Casimir inequalities for the spin-(2, 1, 1, 2) Heisenberg orthogonal-dimer chain

Each cell n ∈ ℤ has spins aₙ, bₙ, cₙ and dₙ of lengths 2, 1, 1 and 2 (ħ = 1), and

H = Σₙ [aₙ·bₙ + aₙ·cₙ + bₙ·dₙ + cₙ·dₙ + bₙ·cₙ + dₙ·aₙ₊₁].

Bound the ground-state energy per cell, e, in exact rationals by adding angular momenta.

Bounds and percentage ranges are rounded outwards (lower ends down, upper ends up), but a fraction's decimal after ≈ is rounded to the nearest. The gap and percentages come from the printed bounds.

Averaged over n, let x = ⟨aₙ·bₙ + aₙ·cₙ + bₙ·dₙ + cₙ·dₙ⟩/4, y = ⟨bₙ·cₙ⟩ and z = ⟨dₙ·aₙ₊₁⟩, so that e = 4x + y + z. A block here is two groups of spins, with one coupling inside each and one between them. The pairs in a group of total length A add up to [A(A + 1) − Σs(s + 1)]/2, and groups of lengths A ≥ B have a scalar product in [−B(A + 1), AB]. A block's lowest level, averaged over its images under the lattice's symmetries, is a linear inequality on the means, and a linear program combines these.

Single bonds give x ≥ −3, y ≥ −2 and z ≥ −6, so e ≥ −12 − 2 − 6 = −20.

Blocks of three spins:
- b₁·(a₁ + d₁) ≥ −1×(4 + 1), so x ≥ −5/2 (the last optimum had −3).
- With b₁ + c₁ of length 0, 1 or 2, 2 a₁·(b₁ + c₁) + 3 b₁·c₁ is at least 0 − 6 = −6, −6 − 3 = −9 or −12 + 3 = −9, so 4x + 3y ≥ −9 (was −18).
- d₁·(c₁ + a₂) ≥ −2×(3 + 1), so x + z ≥ −8 (was −9).
Then e = (5/3)x + (1/3)(4x + 3y) + (x + z) ≥ −25/6 − 3 − 8 = −91/6 ≈ −15.1667. An optimal point is x = −5/2, y = 1/3, z = −11/2.

Blocks of four spins:
- With b₁ + c₁ of length 0, 1 or 2, 2 (a₁ + d₁)·(b₁ + c₁) + 5 b₁·c₁ is at least 0 − 10 = −10, −10 − 5 = −15 or −20 + 5 = −15, so 8x + 5y ≥ −15 (was −55/3).
- d₁·(b₁ + c₁ + a₂) ≥ −2×(4 + 1), so 2x + z ≥ −10 (was −21/2).
Then e = (2/5)x + (1/5)(8x + 5y) + (2x + z) ≥ −1 − 3 − 10 = −14. An optimal point is x = −5/2, y = 1, z = −5. Such blocks of five or six gain nothing in x, y and z alone.

All two-group blocks of up to six among seven consecutive spins (ordered a₁, b₁, c₁, d₁, a₂, …), with 11 unknowns, stay at −14.

From above, take products of blocks in which two groups at full length are coupled to their least total spin. The projection theorem gives the moments, and a bond between blocks has their product. Periods of 1 and 2 cells were searched.
- Single spins, repeated every two cells: point a₁, d₁, b₂, c₂ up and b₁, c₁, a₂, d₂ down. Then x = −2, y = 1 and z = −4, so e ≤ −11.
- Pairs: nothing lower was found.
- Up to five spins, repeated every two cells: couple a₁ + d₁ (spin 4) with b₁ + c₁ (spin 2) to total spin 2, pointing up, so that, for example, ⟨a₁·b₁⟩ = −5/2, ⟨aᶻ₁⟩ = 5/3 and ⟨bᶻ₁⟩ = −2/3; likewise a₂ + d₂ with b₂ + c₂, pointing down. Then x = −5/2, y = 1 and z = −25/9, so e ≤ −106/9 ≈ −11.7778.

Numerically, locally translation-invariant density matrices on 6 spins certify e ≥ −13.583 (2 s for the best cluster tried), and a matrix-product state of bond dimension 32 certifies e ≤ −13.281 (2 s). The gap between the rational bounds −14 and −106/9 is 2.22, about 17% of |e| ≈ 13.281. By the numerical bounds, the rational lower bound's own error is 18 to 33% of that gap.

The matrix-product state has x = −2.380, y = 1.000 and z = −4.761 (uncertified). Its excess over −14, which includes its own error, is the sum of each inequality's slack times its multiplier:

inequality | slack | multiplier | product
x ≥ −5/2 | 0.120 | 2/5 | 0.048
8x + 5y ≥ −15 | 0.960 | 1/5 | 0.192
2x + z ≥ −10 | 0.479 | 1 | 0.479

These products, from the rounded means, add up to 0.719.

With coupling J on the z bonds, e = 4x + y + Jz. The inequalities above give:

J | optimal x, y, z | e ≥
0 to 6/5 | −5/2, 1, −5 | −9 − 5J
6/5 to 4 | −2, 1/5, −6 | −39/5 − 6J